Weighted clusters for the spin-1 bilinear-biquadratic model on the frustrated bilayer honeycomb lattice, J = (0.2, 0.6, 1), b = 0.2

Spins 1 sit on the infinite frustrated bilayer honeycomb lattice. Its 2D cell has four sites (A1 to A4), and A4(−1,0) is A4 shifted by (−1,0) cells. Each cell's 14 bonds form three symmetry classes:
class 1, J₁ = 0.2: A1–A4, A1–A4(−1,0), A1–A4(0,−1), A2–A3, A2–A3(1,0), A2–A3(0,1) (in a layer, making separate nets)
class 2, J₂ = 0.6: A1–A3, A2–A4 (rungs, making dimers)
class 3, J₃ = 1: A1–A2, A1–A2(−1,0), A1–A2(0,−1), A3–A4, A3–A4(−1,0), A3–A4(0,−1) (diagonals between the layers, making separate nets)
H = Σ J [Sᵢ·Sⱼ + b (Sᵢ·Sⱼ)²] counts each bond once, with b = 0.2 and ħ = 1. Bound the ground-state energy per site, e.

Bounds are rounded outwards (lower ones down, upper ones up). Gaps and percentages come from the printed numbers.

Let c₁, c₂, c₃ be the means of ⟨S·S⟩ over each class and q₁, q₂, q₃ those of ⟨(S·S)²⟩ over each class. Then e = 0.3 c₁ + 0.3 c₂ + 1.5 c₃ + 0.06 q₁ + 0.06 q₂ + 0.3 q₃. One bond has S·S = −2, −1, 1 at total spin 0, 1, 2, with levels −0.24, −0.16, 0.24 in class 1; −0.72, −0.48, 0.72 in class 2; −1.2, −0.8, 1.2 in class 3. Term by term, e ≥ −(3/2) × 0.24 − (1/2) × 0.72 − (3/2) × 1.2 = −2.5200.

Any state bounds e from above. These repeat a unit along the given cell vectors, perhaps with commuting or disjoint gates on top, so that interval arithmetic can evaluate them on the infinite lattice.
optimized unit | repeated by | e ≤
four unentangled spins | (1,0) (0,1) | −0.7505
two 10-site clusters | (2,−3) (1,1) | −0.9266
two 10-site clusters joined by four 3-site and four 2-site gates | (2,−3) (1,1) | −1.0064

For Anderson's cluster bound, spread one cell's total couplings, 1.2 for c₁, 1.2 for c₂, 6 for c₃, 0.24 for q₁, 0.24 for q₂ and 1.2 for q₃, over the matching terms in a cluster, to make an operator W. Averaged over its symmetry copies, ⟨W⟩ = 4e in the ground state, so e ≥ λ/4 for its lowest eigenvalue λ. The weights can be tuned, and other terms added with weights that cancel over equivalent places, since neither changes that average. These are six of 29 clusters tried with tuned weights, each the best trade-off of bound and simplicity in its size range, except II, picked as a weaker contrast:
I, A1 with three of its seven neighbours: A1, A3, A4(−1,0), A4(0,−1)
II, a tetrahedron: A1, A2, A3, A4
III, A1 with four of its seven neighbours: A1, A3, A4, A4(−1,0), A4(0,−1)
IV, A1 with six of its seven neighbours: A1, A4, A3, A4(−1,0), A4(0,−1), A2(−1,0), A2(0,−1)
V, a class-2 bond with its six neighbours: A1, A3, A2, A4, A2(−1,0), A2(0,−1), A4(−1,0), A4(0,−1)
VI, a tetrahedron with six of its eight neighbours: A1, A2, A3, A4, A1(1,0), A1(0,1), A3(1,0), A3(0,1), A2(−1,0), A2(0,−1)

The table has certified lower bounds on e, with the number of free weights in brackets. The gap is from a row's best bound to the best trial state's energy, relative to 1.5664, that state's depth below the infinite-temperature energy 0.56.
cluster | sites | bonds by class | equal weights | tuned weights | added pair terms | added four-site terms | gap | seconds
I | 4 | 2+1+2 | −1.4512 | none free | none free | none free | 28% | <0.1
II | 4 | 2+2+2 | −1.6428 | none free | none free | none free | 41% | <0.1
III | 5 | 3+1+3 | −1.2589 | none free | none free | none free | 16% | <0.1
IV | 7 | 5+3+5 | −1.2867 | −1.1540 (10) | −1.1508 (16) | −1.1497 (45) | 9.1% | 2
V | 8 | 6+4+6 | −1.1983 | −1.1479 (2) | none free | none free | 9.0% | 0.6
VI | 10 | 8+4+8 | −1.2282 | −1.1433 (20) | −1.1410 (36) | not run | 8.6% | 48
On VI, tuned weights close 38% of the gap from −1.2282 and added pair terms 1.0%.

Number the sites of V from 1 to 8. Each row's terms share its weight evenly.
for | terms | equal weight | mean in a ground state of that W | tuned weight
c₁ | 1–4, 1–7, 1–8, 2–3, 2–5, 2–6 | 1.2 | 0.561 | 1.2
c₂ | 1–2 | 0.3 | −0.337 | 0.815
c₂ | 3–4, 5–7, 6–8 | 0.9 | −1.135 | 0.385
c₃ | 1–3, 1–5, 1–6, 2–4, 2–7, 2–8 | 6 | −1.278 | 6
q₁ | 1–4, 1–7, 1–8, 2–3, 2–5, 2–6 | 0.24 | 1.059 | 0.24
q₂ | 1–2 | 0.06 | 1.488 | 0.328
q₂ | 3–4, 5–7, 6–8 | 0.18 | 1.903 | −0.088
q₃ | 1–3, 1–5, 1–6, 2–4, 2–7, 2–8 | 1.2 | 2.196 | 1.2
Equal weights let c₂ be −1.135 on 3–4 but −0.337 on the equivalent 1–2. Tuning gives these two terms the weights 0.13 and 0.82, and both means become −0.170 in a mixture of the tuned W's lowest states. For total Sᶻ = 0, 1, 2, 3, 4, W's lowest levels are −4.5917, −4.5916, −4.5916, −4.5916, −4.5703, and no other sector goes below the least of them. With these rounded weights, interval Cholesky factorization proves W ≥ −4.5917, so e ≥ −1.1480. The table's −1.1479 comes from a separate certificate, with the weights tuned to seven decimals.

The best lower bound is the table's entry for VI with added pair terms, whose certificate isn't printed. So −1.1410 ≤ e ≤ −1.0064, which is 0.2559 to 0.3905 below the unentangled state's −0.7505. Diagonalizing 12 sites with periods (1,1) (1,−2) gives an uncertified −1.1381.
uncertified mean | optimum of cluster VI | best trial state | difference × coefficient in e
c₁ | 0.0852 | 0.1170 | 0.0095
c₂ | −0.1459 | −0.1434 | 0.0008
c₃ | −1.3132 | −1.1992 | 0.1710
q₁ | 1.2566 | 1.2382 | −0.0011
q₂ | 1.3584 | 1.3587 | 0.00002
q₃ | 2.3003 | 2.1484 | −0.0456
The last column adds up to 0.1346, which is cluster VI's gap.

Retuning cluster V, without added terms, at other values of b gives these bounds, beside some of its uncertified means:
b | e ≥ | q₁ | q₂ | q₃
−0.4 | −3.8232 | 1.35 | 1.62 | 2.51
−0.2 | −2.9027 | 1.33 | 1.52 | 2.46
0 | −2.0064 | 1.29 | 1.42 | 2.39
0.4 | −0.3418 | 1.20 | 1.28 | 2.09
0.6 | 0.2688 | 1.34 | 1.34 | 1.20
1 | 1.2697 | 1.34 | 1.28 | 1.09
Used as a trial state at another b, the original ground state has energy e + (0.3 q₁ + 0.3 q₂ + 1.5 q₃)(b − 0.2), which can't be below that row's bound. Since e ≤ −1.0064, b = 0.4 gives 0.3 q₁ + 0.3 q₂ + 1.5 q₃ ≥ (−0.3418 + 1.0064)/0.2 ≥ 3.323 and b = −0.4 gives 0.3 q₁ + 0.3 q₂ + 1.5 q₃ ≤ (−3.8232 + 1.0064)/(−0.6) ≤ 4.695.